Building a superpotential for a potential that changes its power, one function at a time

In the continuum in three dimensions, H = −∇² + V(r) (ħ = 1, mass ½), with V(r) = 30r²/(1 + r). Bound the lowest level E with ℓ = 3 and with ℓ = 6 by factorizing H. Errors are relative to the kinetic energy.

Bounds are rounded outwards (lower ones down, upper ones up). Errors come from the printed numbers, unless stated otherwise.

For ℓ = 3 and any φ(r), let A = d/dr − 4/r + φ. On reduced radial functions H = A†A + L, where L = V + φ′ + 8φ/r − φ², so E ≥ inf L (Barta), as A†A ≥ 0. If the solution of Au = 0 has a finite norm and energy, it gives the upper bound ⟨L⟩. Maximizing inf L is a convex problem. Of 32 candidate terms, each step adds the one that does best and can be rounded and proved in interval arithmetic, with near ties going to the shorter formula. A few of the others, picked by rank, are compared with it, using unrounded and uncertified optima. The tables give each step's bounds, L at a few radii, and the time to round and prove the lower bound. Errors are measured from the middle of the node count's interval.

1. Alone, r e^(−0.2r) leaves an error of 1.3%. Using r/√(4 + r²) instead would make it 1.6 times as large, and using √r instead would make it 5.7 times as large. With φ = 3.96r e^(−0.2r), L = 35.64e^(−0.2r) − 0.792r e^(−0.2r) + 30r²/(1 + r) − 15.6816r²e^(−0.4r) ≥ 32.95, tightest at r ≈ 1.2.
2. Adding r e^(−0.25r²) removes 93% of the error. That gain would be 99% as large with r/(4 + r²), under 1% with e^(−2r) and under 1% with a constant. With φ = 4.44r e^(−0.2r) − 0.517r e^(−0.25r²), L = 39.96e^(−0.2r) − 0.888r e^(−0.2r) + 30r²/(1 + r) − 19.7136r²e^(−0.4r) − 4.653e^(−0.25r²) + 0.2585r²e^(−0.25r²) + 4.59096r²e^(−0.05r(4 + 5r)) − 0.267289r²e^(−0.5r²) ≥ 33.117, tightest at r ≈ 1.0 and 1.6.
3. Adding r e^(−4r²) removes 64% of the error. That gain would be 59% as large with r/√(0.04 + r²), under 1% with e^(−2r) and under 1% with a constant. With φ = 4.445r e^(−0.2r) − 0.5246r e^(−0.25r²) − 0.094r e^(−4r²), φ′ = 0.889(5 − r)e^(−0.2r) + 0.2623(r² − 2)e^(−0.25r²) + 0.094(8r² − 1)e^(−4r²) and L ≥ 33.1245, tightest at r ≈ 1.0 and 1.6.

A validated node count gives 33.12863 < E < 33.12864, with a kinetic energy near 13.9.
step | lower | error | upper | error | L(0.5) | L(0.87) | L(1.2) | L(1.5) | L(2) | time
1 | 32.95 | 1.3% | u ∉ L² | – | 33.68 | 33.13 | 32.95 | 33.16 | 34.64 | 20 ms
2 | 33.117 | 0.084% | u ∉ L² | – | 33.327 | 33.125 | 33.120 | 33.119 | 33.216 | 50 ms
3 | 33.1245 | 0.030% | u ∉ L² | – | 33.1269 | 33.1277 | 33.1266 | 33.1254 | 33.2132 | 0.1 s

Refitting without one term multiplies the final unrounded error by 390 (r e^(−0.2r)), 42 (r e^(−0.25r²)) and 2.7 (r e^(−4r²)). At step 3 the dual optimum (uncertified), the lowest-energy distribution that these terms can't rule out, puts probabilities 0.03, 0.68 and 0.29 at r ≈ 0.477, 1.02 and 1.60. Its ⟨r⟩ ≈ 1.17 and ⟨V⟩ ≈ 19.2 compare with the true 1.17 and 19.2.

For ℓ = 6, L = V + φ′ + 14φ/r − φ².

1. Alone, r e^(−0.2r) leaves an error of 1.7%. Using r/√(4 + r²) instead would make it 1.6 times as large, and using √r instead would make it 2.5 times as large. With φ = 3.84r e^(−0.2r), L = 57.6e^(−0.2r) − 0.768r e^(−0.2r) + 30r²/(1 + r) − 14.7456r²e^(−0.4r) ≥ 50.56, tightest at r ≈ 1.6.
2. Adding r e^(−0.25r²) removes 95% of the error. That gain would be 97% as large with r/√(4 + r²). With φ = 4.32r e^(−0.2r) − 0.636r e^(−0.25r²), L = 64.8e^(−0.2r) − 0.864r e^(−0.2r) + 30r²/(1 + r) − 18.6624r²e^(−0.4r) − 9.54e^(−0.25r²) + 0.318r²e^(−0.25r²) + 5.49504r²e^(−0.05r(4 + 5r)) − 0.404496r²e^(−0.5r²) ≥ 50.886, tightest at r ≈ 1.2 and 1.9.
3. Adding r e^(−0.04r²) removes 21% of the error. That gain would be 81% as large with r/(4 + r²). With φ = 5r e^(−0.2r) − 0.74r e^(−0.25r²) − 0.4842r e^(−0.04r²), φ′ = (5 − r)e^(−0.2r) + 0.37(r² − 2)e^(−0.25r²) + 0.019368(2r² − 25)e^(−0.04r²) and L ≥ 50.89, tightest at r ≈ 1.3 and 2.0.

A validated node count gives 50.9047 < E < 50.9048, with a kinetic energy near 20.7.
step | lower | error | upper | error | L(0.9) | L(1.3) | L(1.6) | L(1.9) | L(2) | time
1 | 50.56 | 1.7% | u ∉ L² | – | 51.99 | 50.87 | 50.57 | 50.84 | 51.08 | 10 ms
2 | 50.886 | 0.091% | u ∉ L² | – | 50.956 | 50.890 | 50.895 | 50.887 | 50.896 | 50 ms
3 | 50.89 | 0.071% | u ∉ L² | – | 51.061 | 50.891 | 50.897 | 50.891 | 50.891 | 70 ms

At step 3 the dual optimum (uncertified), the lowest-energy distribution that these terms can't rule out, puts probabilities 0.5292 and 0.4708 at r ≈ 1.328 and 1.945. Its ⟨r⟩ ≈ 1.62 and ⟨V⟩ ≈ 30.2 compare with the true 1.62 and 30.2.